Rydberg blockade on a 22-site patch of the triangular lattice, at detuning Δ = 6

22 atoms sit on a triangular grid of spacing 1 (dots are empty):
   .   1   2   .   .
 .   3   4   5   6
   7   8   9  10  11
12  13  14  15  16
  17  18  19  20   .
 .   .  21  22   .
A radius of 1.3 blockades 49 pairs. No such pair may be doubly excited. In units of half the Rabi frequency, H = −Σ σˣᵢ − Δk on the allowed configurations, where k counts excited atoms and Δ = 6. Bound the lowest energy E₀.

Bounds, including those on Hψ/ψ, ⟨k⟩ and the cliques' levels, are rounded outwards (lower ones down, upper ones up). Widths come from the printed bounds.

Keeping the blockade only inside the cliques {1,2,4}, {3,7,8}, {5,9,10}, {6,11}, {12,17}, {13,14,18}, {15,16,20}, {19,21,22} enlarges the space, which can only lower the energy. Each clique is then a superatom whose drive grows as √size, with lowest level −(6 + √(36 + 4×3))/2 > −6.465 and −(6 + √(36 + 4×2))/2 > −6.317, so E₀ ≥ −6×6.465 − 2×6.317 = −51.424.

Off-diagonal elements are ≤ 0, so E₀ ≥ min Hψ/ψ for any ψ > 0 (Barta). The N(k) configurations with k excitations leave at most F(k) atoms free to be excited. Take ψ = 2.3ᵏ. Then Hψ/ψ (last column) is lowest for an excited set that leaves the most free:
k | N | such a set | its free atoms | F | −k/2.3 − 6k − 2.3F ≥
0 | 1 | {} | {1…22} | 22 | −50.6
1 | 22 | {1} | {5…22} | 18 | −47.84
2 | 182 | {2,3} | {6,9…22} | 15 | −47.37
3 | 720 | {1,5,11} | {7,8,12,13,14,15,17…22} | 12 | −46.91
4 | 1434 | {1,7,17,21} | {5,6,9,10,11,14,15,16,20} | 9 | −46.44
5 | 1400 | {2,3,6,9,16} | {12,13,17,18,19,21,22} | 7 | −48.28
6 | 619 | {1,7,14,17,20,21} | {5,6,10,11} | 4 | −47.81
7 | 102 | {1,5,7,11,14,17,20} | {21} | 1 | −47.35
8 | 3 | {1,5,7,11,14,17,20,21} | {} | 0 | −51.48
So this ψ gives E₀ ≥ −51.48. From above, ψ = 24ᵏ weights the rows by N×576ᵏ, mostly k = 7 (5.57%) and k = 8 (94.37%). The unrounded weights give ⟨k⟩ ≥ 7.9431, so E₀ ≤ −(6 + 2/24)⟨k⟩ ≤ −48.32.

Now let ψ be any function of k. Barta gives E₀ ≥ −49.58 if every ratio r(k) = ψ(k+1)/ψ(k) has F(k)r(k) ≤ 49.58 − 6k − k/r(k−1). Rounding each down:
  r(0) = 49.58/22 → 2.253
  r(1) = (49.58 − 6 − 1/2.253)/18 → 2.396
  r(2) = (49.58 − 12 − 2/2.396)/15 → 2.449
  r(3) = (49.58 − 18 − 3/2.449)/12 → 2.529
  r(4) = (49.58 − 24 − 4/2.529)/9 → 2.666
  r(5) = (49.58 − 30 − 5/2.666)/7 → 2.529
  r(6) = (49.58 − 36 − 6/2.529)/4 → 2.801
  r(7) = (49.58 − 42 − 7/2.801)/1 → 5.08
and finally 49.58 − 48 − 8/5.08 ≈ 0.0052 ≥ 0. This is a tridiagonal eigenproblem with squared off-diagonals (k+1)F(k) = 22, 36, 45, 48, 45, 42, 28, 8. Rayleigh's upper bound replaces F(k) by its mean (k+1)N(k+1)/N(k), giving 22, 2²×182/22 ≈ 33.1, 3²×720/182 ≈ 35.6, 4²×1434/720 ≈ 31.9, 5²×1400/1434 ≈ 24.4, 6²×619/1400 ≈ 15.9, 7²×102/619 ≈ 8.07, 8²×3/102 ≈ 1.88.

Or each excited atom brings its own factor:
atoms | neighbours | factor | true occupation ≈
1, 11, 12, 22 | 1: {2,3,4} | 3.27 | 0.49
2, 6, 17, 21 | 2: {1,4,5} | 2.61 | 0.49
3, 7, 16, 20 | 3: {1,4,7,8} | 2.61 | 0.49
5, 18 | 5: {2,4,6,9,10} | 3.27 | 0.49
4, 10, 13, 19 | 4: {1,2,3,5,8,9} | 0.29 | <0.0001
8, 15 | 8: {3,4,7,9,13,14} | 2 | 0.0003
9, 14 | 9: {4,5,8,10,14,15} | 2.61 | 0.49
Of the 4483 configurations, none is worse than the first of these three:
  none excited, all free: −6×3.27 − 10×2.61 − 4×0.29 − 2×2 ≥ −50.880
  {1,5,8,11,12,15,18,22} excited, none free: −48 − 6/3.27 − 2/2 ≥ −50.835
  {1,5,7,11,14,17,20,21} excited, none free: −48 − 3/3.27 − 5/2.61 ≥ −50.834
So E₀ ≥ −50.880, against −51.48 with one factor.

Barta's and Rayleigh's bounds, each optimized separately, with parameters counted after symmetry and widths relative to the 1.2993 that driving provably gains below −48:
  ψ(k), from the two tridiagonal eigenvalues (8 parameters): [−49.5759, −48.3345], 95.5%
  a factor per excited atom (7 parameters): [−50.8359, −49.2990], 118%
  × a function of k (14 parameters): [−49.4328, −49.2990], 10%
  × a factor per free atom (21 parameters, 0.3 s): [−49.3288, −49.2990], 2.3%
  × pair factors at distance 2 in the blockade graph (38 parameters, 0.6 s): [−49.3120, −49.2990], 1.0%
  eigenvector (all 4483 configurations): [−49.2994, −49.2993]

Eigenvectors also give E₀ ≥ −47.3531 at Δ = 5.75 and −51.2498 at 6.25. By concavity in Δ, the ground state's ⟨k⟩ lies between 4(49.2993 − 47.3531) = 7.7848 and 4(51.2498 − 49.2993) = 7.802. So a measurement finds one of the 3 maximum independent sets with probability ≥ ⟨k⟩ − 7 ≥ 0.7848 (numerically 0.81).